Bounds on the charge gap of calicene in the Hubbard model

The molecule is C₈H₆, with the SMILES C1=CC(=C2C=C2)C=C1. Its eight carbons, numbered in that order, have one π orbital each, and the nine bonds are 1–2–3–4–5–6, 7–8, 1–8, 3–7 and 4–6. The Hamiltonian is H = −t Σ hᵢⱼ + U Σ nᵢ↑nᵢ↓, where hᵢⱼ = Σσ (c†ᵢσ cⱼσ + h.c.) hops along a bond. Here t = 1 and U = 1.5, so energies are in units of t.

E(N) is the lowest energy of this finite lattice model with N π electrons and any spin. We bound Δ = E(9) + E(7) − 2E(8), the model's ionization energy less its electron affinity.

Bounds are rounded outwards (lower ones down, upper ones up). Differences and percentages come from the printed numbers.

The Hückel levels are −2.3590, −1.8158, −0.6765, −0.6180, 0.8713, 1, 1.6180 and 1.9801, so eight free electrons close a shell below a gap of 1.4893. Atom by atom, the frontier orbitals are (0.37, 0.60, 0, 0, 0, 0, −0.60, −0.37) at −0.6180 and (0.20, −0.37, 0.13, 0.63, −0.34, −0.34, −0.37, 0.20) at 0.8713.

energy | N = 7 | N = 8 | N = 9 | second difference
free electrons | −10.3206 | −10.9386 | −10.0673 | 1.4893
least interaction energy | 0 | 0 | 1.5 | 1.5
best determinant found (upper bounds) | −8.092 | −7.813 | −6.315 | 1.219
Lanczos vector (upper bounds) | −8.330 | −8.065 | −6.556 | 1.244

The Lanczos vectors have spins 1/2, 0 and 1/2. To prove Δ > 0, lower bounds on E(7) and E(9) must add up to more than 2×(−8.065) = −16.130. For each N we minimize ⟨H⟩ over moments for which ⟨A†B⟩ is a positive semidefinite matrix and ⟨A†(Σnᵢ − N)⟩ = 0, averaging over the four permutations of the atoms that preserve H, and verify the dual solution in interval arithmetic. For N = 7 and 9 every multiplet has a member with total Sᶻ = ½, so that is fixed too. Rung 0 draws A and B from 1, cᵢσ, nᵢ, nᵢ↑nᵢ↓, cᵢ↑cᵢ↓ and the spins Sᵢ, and each later rung adds a family, all together with adjoints, spin-rotated images and i ↔ j.

rung | added | most moments | seconds | E(7) ≥ | E(8) ≥ | E(9) ≥ | Δ ≥ | Δ ≤
0 | – | 188 | 0.4 | −10.295 | −10.096 | −8.514 | −2.679 | 5.306
1 | nᵢ↓cᵢ↑ on the 8 atoms | 266 | 0.5 | −8.627 | −8.245 | −6.863 | 0.640 | 1.604
2 | Sᶻᵢcⱼ↑ + S⁻ᵢcⱼ↓ on the 9 bonds | 559 | 1.5 | −8.455 | −8.121 | −6.656 | 1.019 | 1.356
3 | Sᶻᵢcₖ↑ + S⁻ᵢcₖ↓ on the 9 pairs i, k two bonds apart | 1048 | 5.0 | −8.388 | −8.090 | −6.614 | 1.128 | 1.294
4 | nᵢcⱼ↑ on the 9 bonds | 1588 | 16 | −8.373 | −8.082 | −6.596 | 1.161 | 1.278
5 | c†ⱼ↓cᵢ↑cᵢ↓ on the 9 bonds | 2258 | 28 | −8.357 | −8.074 | −6.574 | 1.199 | 1.262
6 | c†ᵢσ cⱼσ′ and cᵢσ cⱼσ′ on the 9 bonds | 2522 | 37 | −8.356 | −8.074 | −6.572 | 1.202 | 1.262

Rung 1 is the first to prove Δ > 0. By the last, eight electrons are favoured over both 7 and 9 for every chemical potential between −8.065 + 8.356 = 0.291 and −6.572 + 8.065 = 1.493. The last brackets on the three energies are 0.026, 0.009 and 0.016 wide, which makes that on Δ 0.060 wide, or 4.8% of the trial states' |Δ|.

Rung 6 gives these bounds when it is told less about the sector.

rung 6 with | E(7) ≥ | E(8) ≥ | E(9) ≥ | Δ ≥ | Δ ≤
no condition on Sᶻ | −8.407 | −8.074 | −6.590 | 1.133 | 1.262
only ⟨Σnᵢ⟩ = N | −8.407 | −8.074 | −6.590 | 1.133 | 1.262

These are some of the last rung's uncertified moments, with the symmetry-averaged trial states' in brackets.

moment | N = 7 | N = 8 | N = 9
⟨n₁⟩ | 0.987 (0.993) | 1.142 (1.143) | 1.192 (1.205)
⟨n₂⟩ | 0.878 (0.855) | 1.137 (1.138) | 1.217 (1.241)
⟨n₃⟩ | 1.065 (1.093) | 1.157 (1.159) | 1.180 (1.183)
⟨n₄⟩ | 0.750 (0.748) | 0.776 (0.773) | 1.064 (1.148)
⟨n₅⟩ | 0.727 (0.732) | 0.755 (0.754) | 0.970 (0.888)
Σ⟨nᵢ↑nᵢ↓⟩ | 1.101 (1.142) | 1.722 (1.736) | 2.101 (2.145)

For other values of U rung 6 gives:

U | E(7) | E(8) | E(9) | Δ ≥ | trial Δ | Δ ≤
1 | [−8.942, −8.932] | [−8.968, −8.964] | [−7.666, −7.661] | 1.320 | 1.335 | 1.343
2 | [−7.840, −7.790] | [−7.248, −7.230] | [−5.563, −5.528] | 1.057 | 1.142 | 1.178
4 | [−6.339, −6.177] | [−4.809, −4.699] | [−2.095, −1.986] | 0.964 | 1.235 | 1.455
8 | [−4.841, −4.606] | [−2.773, −2.617] | [3.359, 3.547] | 3.752 | 4.175 | 4.487
16 | [−3.728, −3.546] | [−1.455, −1.357] | [12.407, 12.566] | 11.393 | 11.734 | 11.930